Heat-bath dynamics of the paths of a 3-state Markov chain

A doubly infinite sequence of the letters a, b, c is a stationary Markov chain, whose transition matrix is [[2,2,2], [3,2,1], [3,2,1]]/6. At rate 1 each site is redrawn given all the others. Bound the generator's gap Δ in equilibrium.

All bounds are rounded outwards (lower ones down, upper ones up). The percentage width comes from the printed bounds, as does the percentage after “at least”, which is rounded down.

Minus the generator is H = Σhᵢ, with projectors hᵢ = 1 − (conditional average over site i). In each context, with a dot for that site, the odds of a:b:c are
2:3:3 in a·a
1:1:1 in a·b
2:1:1 in a·c
2:2:1 in b·a c·a
3:2:1 in b·b c·b
6:2:1 in b·c c·c

Path coupling gives Δ ≥ κ if a one-site difference between two copies always heals faster, by κ, than it spreads. The difference heals at rate 1, and spreads at the total variation by which it shifts a neighbour's law. When the site beyond is a, b, c, that is:
difference | left | right | worst total
a/b | 1/12, 1/10, 1/10 | 7/40, 1/6, 1/6 | 11/40
a/c | 1/4, 4/15, 4/15 | 7/40, 1/6, 1/6 | 53/120
b/c | 1/6, 1/6, 1/6 | 0, 0, 0 | 1/6
So κ = 1 − 53/120 = 67/120.

H² is H plus anticommutators, and only nearby ones can be negative. They obey {hᵢ,hⱼ} ≥ −c(hᵢ + hⱼ), with c the largest canonical correlation below 1 between the two sites, given the rest. The leading cases, one for each nonzero value:
context | joint weights | c²
a··a | [[4,6,6], [6,6,3], [6,6,3]] | 1/24
a··c | [[4,2,2], [6,2,1], [6,2,1]] | 1/27
b··a | [[4,6,6], [4,4,2], [2,2,1]] | 53/1200
b··b | [[6,6,6], [6,4,2], [3,2,1]] | 2/45
b··c | [[12,6,6], [12,4,2], [6,2,1]] | 43/1080
So c ≤ 0.211: H² ≥ (1 − 2c)H gives Δ ≥ 0.578.

The transfer matrix on a, b, c is [[2,2,2], [3,2,1], [3,2,1]]/6. From (6x + 1)x(x − 1) = 0 its top eigenvalue is 1, with left vector (9, 7, 5) and right (1, 1, 1). So P(aa) = 1/7, P(ab) = 1/7, P(ac) = 1/7, P(ba) = 1/6, P(bb) = 1/9, P(bc) = 1/18, P(ca) = 5/42, P(cb) = 5/63, P(cc) = 5/126.

Upper bounds. A test function Σₓe^(ikx)uₓ gives Δ ≤ f/S, its Dirichlet form over its variance, per site. Below, [w] is 1 where the string w occurs and 0 elsewhere. For u = [a] − [c] at k = π, f sums probability × rate × |change|² over one direction of each move that contributes: (c→b)b 5/63 × 1/3 × 1; a(b→a)a 1/14 × 1/4 × 1; a(b→a)b 1/21 × 1/3 × 1; a(b→a)c 1/42 × 1/2 × 1; a(c→a)a 1/14 × 1/4 × 4; a(c→a)b 1/21 × 1/3 × 4; a(c→a)c 1/42 × 1/2 × 4; a(c→b)a 1/14 × 3/8 × 1; a(c→b)c 1/42 × 1/4 × 1; b(b→a)a 1/18 × 2/5 × 1; b(b→a)b 1/27 × 1/2 × 1; b(b→a)c 1/54 × 2/3 × 1; b(c→a)a 1/36 × 2/5 × 4; b(c→a)b 1/54 × 1/2 × 4; b(c→a)c 1/108 × 2/3 × 4; b(c→b)a 1/36 × 2/5 × 1; b(c→b)c 1/108 × 2/9 × 1; c(b→a)a 5/126 × 2/5 × 1; c(b→a)b 5/189 × 1/2 × 1; c(b→a)c 5/378 × 2/3 × 1; c(c→a)a 5/252 × 2/5 × 4; c(c→a)b 5/378 × 1/2 × 4; c(c→a)c 5/756 × 2/3 × 4; c(c→b)a 5/252 × 2/5 × 1; c(c→b)c 5/756 × 2/9 × 1. S is the Fourier sum of the covariances at all distances. The best few distinct bounds from each length of string, with k the best multiple of π/2 or π/3 for each u:
u | mean | covariance at distance 0, 1, … | k | S | f | Δ ≤
[a] | 3/7 | 12/49, −2/49, 1/147 | π | 12/35 | 41/180 | 287/432
[c] | 5/21 | 80/441, −5/294, 5/1764 | π | 2/9 | 0.173 | 0.779
[a] − [b] | 2/21 | 332/441, −19/294, 19/1764 | π | 286/315 | 6527/9072 | 0.793
[a] − [c] | 4/21 | 278/441, −17/147, 17/882 | π | 286/315 | 0.583 | 0.643
[ac] | 1/7 | 6/49, −1/49, 1/294 | π | 6/35 | 25/144 | 875/864
[ca] | 5/42 | 185/1764, −25/1764, 5/882 | π | 37/252 | 0.155 | 1.06
[aba] | 1/14 | 13/196, −1/196, 1/147 | π | 13/140 | 73/560 | 73/52
[aca] | 1/14 | 13/196, −1/196, 1/147 | π | 13/140 | 577/5040 | 577/468
Optimizing u on 2, 3, 4, 5 sites (6, 18, 54, 162 parameters, 0.1 s) gives Δ ≤ 0.635311, 0.635299, 0.635298, 0.635298 at k = π.

Lower bounds. Let εₘ be the least nonzero level of m consecutive terms with the worst fixed boundary. Terms more than 1 apart commute, so their products are ≥ 0, and ‖h‖ ≤ 1. Squaring the block and adding its translates, as Knabe did, then gives Δ ≥ (mεₘ − 1)/(m − 1). Gosset and Mozgunov's weights j(m + 1 − j) on the terms give (25/18)(ε₃ − 3/10) at m = 3. A semidefinite program also finds a γ for which H² − γH splits into positive m-term pieces and positive distant products, so Δ ≥ γ.
m | largest matrix | εₘ ≥ | that boundary | Knabe | Gosset–Mozgunov | unknowns in the program | γ | seconds
2 | 9 | 0.7891 | b…b | 0.5782 | 0.5782 | 27 | 0.63489 | 0.05
3 | 27 | 0.7221 | b…b | 0.583 | 0.586 | 324 | 0.635268 | 0.1
4 | 81 | 0.6912 | b…b | 0.588 | 0.584 | – | not run | 0.02
5 | 243 | 0.6742 | b…b | 0.592 | 0.581 | – | not run | 0.2

So 0.635268 ≤ Δ ≤ 0.635298, a width of 0.0047% of the upper bound. The level ε₅ exceeds Δ by at least 6.1%.